Delsarte–Yudin and Cohn–Woo three-point bounds for 15 particles on the sphere S⁵ with the long-range repulsion −√r

N = 15 classical particles lie on the unit sphere in ℝ⁶, and r is the chord between two. The energy E sums −√r over all 105 pairs, and E₀ is its minimum.

Bounds are rounded outwards (lower ones down, upper ones up). The percentages that pairs and triples leave or close come from the printed bounds.

With t = x·y = 1 − r²/2, a pair has f(t) = −(2 − 2t)^(1/4). The zonal polynomials of S⁵ are P₁ = t, P₂ = (6t² − 1)/5, P₃ = (8t³ − 3t)/5, P₄ = (80t⁴ − 48t² + 3)/35, … By the addition theorem, each structure factor S_k = 1 + (2/15) Σ_pairs P_k(t) is a sum of squares. For h = Σ c_k P_k,
E = 112.5 c₀ − 7.5 h(1) + Σ_pairs (f − h) + 7.5 Σ_(k≥1) c_k S_k,
so E₀ ≥ 112.5 c₀ − 7.5 h(1) if h ≤ f and c₁, c₂, … ≥ 0.

Where should h touch f? The uniform moments are ⟨t^j⟩ = 0, 1/6, 0, 1/16, … If S₁ to S_m vanished, a particle's 14 partners would have Σ t^j = 15⟨t^j⟩ − 1 = −1, 3/2, −1, −1/16, … up to j = m. Rule m, the Gauss or Radau quadrature for these sums, puts w partners at each root t of a polynomial. As f's derivatives are nonnegative, its Hermite interpolant there is an h ≤ f. Each has c_k ≥ 0, and proves E₀ ≥ 7.5 Σ w f. The last column is the rule's own 1 + Σ w P_(m+1)(t), which no real configuration can make negative. All entries are calculated from the unrounded t and w.
m | polynomial | t (w) | f(t) | lower bound | S_(m+1)
1 | 14t + 1 | −1/14 (14) | −1.210 | −127.040 | −1.7
2 | (t + 1)(26t − 1) | −1 (1.48), 1/26 (12.52) | −1.414, −1.178 | −126.278 | −0.77
3 | 16t² + 10t − 1 | −0.713 (2.78), 0.088 (11.22) | −1.360, −1.162 | −126.1718 | 1.8
At m = 4, the rule has a root outside (−1, 1). Rule 3 has S₅ = 1.7, S₆ = 0.31, S₇ = 0.85, S₈ = 1.2, S₉ = 1.1, and nothing negative up to k = 16, so by duality those degrees add nothing.

For an explicit h of degree 3, round the nodes to −0.7, −0.7, 0.1, 0.1 (doubled where h is tangent). Calculated unrounded and shown to 6 decimals, f's divided differences are
order 0: −1.357906, −1.357906, −1.158292, −1.158292
order 1: 0.199692, 0.249517, 0.321748
order 2: 0.062282, 0.090288
order 3: 0.035008
h = −1.357906 + 0.199692(t + 0.7) + 0.062282(t + 0.7)² + 0.035008(t + 0.7)²(t − 0.1)
= −1.189319 + 0.299139t + 0.107792t² + 0.035008t³
= −1.171354 + 0.312267 P₁ + 0.089827 P₂ + 0.02188 P₃.
Here f − h = (t + 0.7)²(t − 0.1)² f⁽⁴⁾(ξ)/24 ≥ 0, h(1) = −0.74738 and E₀ ≥ −126.172.

Could real particles follow rule 3? Call its shells A, B. The polynomials ℓ_a = Σ ℓ_ak P_k that are 1 on shell a and 0 on the others are 0.1096 − 1.2494 P₁, 0.8904 + 1.2494 P₁. Sums of their products would be uniform averages, so a pair in shell c, at t, would carry 15 Σ ℓ_ak ℓ_bk P_k(t)/n_k − ℓ_a(1)δ_bc − ℓ_b(1)δ_ac triangles with the other sides a and b, where n_k = 1, 6 counts harmonics. The table uses the unrounded t and ℓ.
ab on c | Gram determinant | count
AA on A | −1.248 | −0.322
AB on A | 0.066 | 2.105
BB on A | 0.466 | 9.112
AA on B | 0.066 | 0.522
AB on B | 0.466 | 2.261
BB on B | 0.978 | 7.956
The count is negative for AA on A. About one particle, each of its B partners would see others at azimuthal cosines −0.726 (×2.261), 0.081 (×7.956), so (from the unrounded values) their structure factors on S⁴ would start 0, 0, 0.24, 1.75, 1.72, 0.18.

For three distinct particles x, y, z let u = x·y, v = x·z, p = y·z − uv and q = (1 − u²)(1 − v²). The zonal polynomials of the azimuths about x become Q₀ = 1, Q₁ = p, Q₂ = (5p² − q)/4, Q₃ = (7p³ − 3pq)/4, Q₄ = (21p⁴ − 14p²q + q²)/8, Q₅ = (33p⁵ − 30p³q + 5pq²)/8, … Averaged over triples, M_k[i, j] = 13⟨u^i v^j Q_k⟩ + ⟨u^(i+j) (1 − u²)^k⟩ is positive semidefinite, by the same addition theorem, and the Gram determinant requires q ≥ p². A semidefinite program adds this up to total degree D, and interval arithmetic verifies its bound.
D | moments | nearest shells t (w) with w > 0.06, uncertified | lower bound | seconds
6 | 22 | −1 (0.4), −0.65 (2.3), −0.002 (5), 0.14 (6.3) | −126.1613 | 0.1
8 | 40 | −0.8 (2), −0.02 (8.4), 0.21 (3.1), 0.35 (0.4) | −126.14268 | 0.7
10 | 66 | −0.81 (2), −0.0001 (10), 0.31 (2) | −126.1416606 | 2.3

The best of 1000 numerical descents has, numerically, the same distances around every particle. Its pairs lie at t = −0.809 (×15), 0 (×75), 0.309 (×15), where f = −1.379, −1.189, −1.084 (at the unrounded t). Its verified energy gives −126.1416606 ≤ E₀ ≤ −126.1416600. Random positions average −122.455, so the correlation energy (the amount that the upper bound saves) is 3.687. Pairs alone leave 0.82% of the correlation energy. Triples close 34.8% of that at D = 6, 96.6% at D = 8 and over 99.9% at D = 10, leaving 1.6×10⁻⁵%.

At D = 8 the gain over pairs (uncertified) falls to 88% without M₀, 28% without M₁ and 61% without M₂. It stays above 95% without any one of q ≥ p², M₃ and M₄. At D = 10, no pair's slack can exceed the gap, so interval bounds on it show that a ground state has every r in [0.81, 0.83], [1.13, 1.24], [1.34, 1.5], [1.57, 1.68], [1.88, 1.92] or [1.99, 2].